Spectral gap of a quantum graph with eleven vertices and 16 wires

The wires are AC, DH, FI of length 1; AB, AI, BD, CF, EK, FH of length 2; BF, CE, DJ, EH, FG, GH, GI of length 4. The Hamiltonian is −d²/dx², with ψ continuous and outgoing slopes that add up to zero at each vertex, so λ₁ = 0. Bound the gap λ₂. How far does it rise when two vertices are merged?

Bounds are rounded outwards (lower ones down, upper ones up). Percentages and ratios come from the printed bounds.

Cutting DJ or EK disconnects the graph, so rearrangement compares it only with an interval of the same length 43 (Nicaise): λ₂ ≥ π²/1849 ≥ 0.00533.

From above, take ψ linear on each wire, with A = 0, B = −1, C = 1, D = −1, E = 6, F = −1, G = −2, H = 0, I = −1, J = −3, K = 7.

wire | ℓ | ∫ψ′² | ∫ψ | ∫ψ²
AB | 2 | 1/2 | −1 | 2/3
AC | 1 | 1 | 1/2 | 1/3
AI | 2 | 1/2 | −1 | 2/3
BD | 2 | 0 | −2 | 2
BF | 4 | 0 | −4 | 4
CE | 4 | 25/4 | 14 | 172/3
CF | 2 | 2 | 0 | 2/3
DH | 1 | 1 | −1/2 | 1/3
DJ | 4 | 1 | −8 | 52/3
EH | 4 | 9 | 12 | 48
EK | 2 | 1/2 | 13 | 254/3
FG | 4 | 1/4 | −6 | 28/3
FH | 2 | 1/2 | −1 | 2/3
FI | 1 | 0 | −1 | 1
GH | 4 | 1 | −4 | 16/3
GI | 4 | 1/4 | −6 | 28/3
all | 43 | 95/4 | 5 | 725/3

With its mean removed, λ₂ ≤ (95/4)/(725/3 − 5²/43) = 2451/24880 ≤ 0.09852.

On all such functions, ∫ψ′² − 0.096∫ψ² has the diagonal (1.84, 0.994, 1.526, 1.526, 0.68, 2.084, 0.366, 1.648, 1.526, 0.122, 0.436) and the off-diagonals −1.016 for ℓ = 1, −0.532 for ℓ = 2 and −0.314 for ℓ = 4. Of its pivots 1.84, 0.840, 0.862, 1.15, 0.562, 1.28, 0.289, −1.37, 3.18, 0.042, 0.0062, one is negative, so these functions' gap exceeds 0.096. The rest of a general ψ vanishes at the vertices, adds its energy without a cross term, and costs at least π²/16. By Cauchy–Schwarz, 1/λ₂ ≤ 1/0.096 + 16/π², so λ₂ ≥ 0.08307. Dividing the wires into equal elements, the same two arguments give:

length | nodes | lower | upper | width/upper | time
1 | 38 | 0.08944 | 0.09027 | 0.92% | 3 ms
1/2 | 81 | 0.08955 | 0.08977 | 0.25% | 6 ms
1/4 | 167 | 0.089585 | 0.089637 | 0.058% | 20 ms
1/8 | 339 | 0.089592 | 0.089605 | 0.015% | 90 ms

On a wire of length ℓ, a solution of energy k² is fixed by its end values, which allows an exact count. The number of levels below k² is Σ⌊kℓ/π⌋ plus the number of negative Gaussian pivots of the vertex matrix with diagonal Σ cot kℓ and off-diagonals −1/sin kℓ.

Here every kℓ is below π, so only the pivots count.

k | pivots, A to K | count
0.29932 | 6.17, 2.81, 2.90, 3.85, 1.84, 4.22, 0.902, −5.22, 10.1, 0.108, 3.8×10⁻⁵ | 1
0.29933 | 6.17, 2.81, 2.90, 3.85, 1.84, 4.22, 0.902, −5.22, 10.1, 0.108, −7.8×10⁻⁵ | 2

The count alone gives 0.0895924 ≤ λ₂ ≤ 0.0895985, and its lower bound is 17 times the first one.

Merging is one constraint, so the new gap lies between λ₂ and λ₃. The same count gives λ₃ ≤ 0.1003, and is repeated for eight of the 55 pairs, starting where the trial ψ differs most.

merged | trial ψ at its vertices | new λ₂ ≥ | new λ₂ ≤ | change of midpoint
J with K | −3, 7 | 0.097019 | 0.097020 | +8.3%
I with K | −1, 7 | 0.098285 | 0.098287 | +9.7%
A with E | 0, 6 | 0.098677 | 0.098679 | +10%
H with J | 0, −3 | 0.091294 | 0.091295 | +1.9%
D with J | −1, −3 | 0.090922 | 0.090923 | +1.5%
A with F | 0, −1 | 0.090842 | 0.090843 | +1.4%
E with K | 6, 7 | 0.091981 | 0.091982 | +2.7%
B with D | −1, −1 | 0.089766 | 0.089767 | +0.19%

Among these, the largest rise is 10%, for A with E.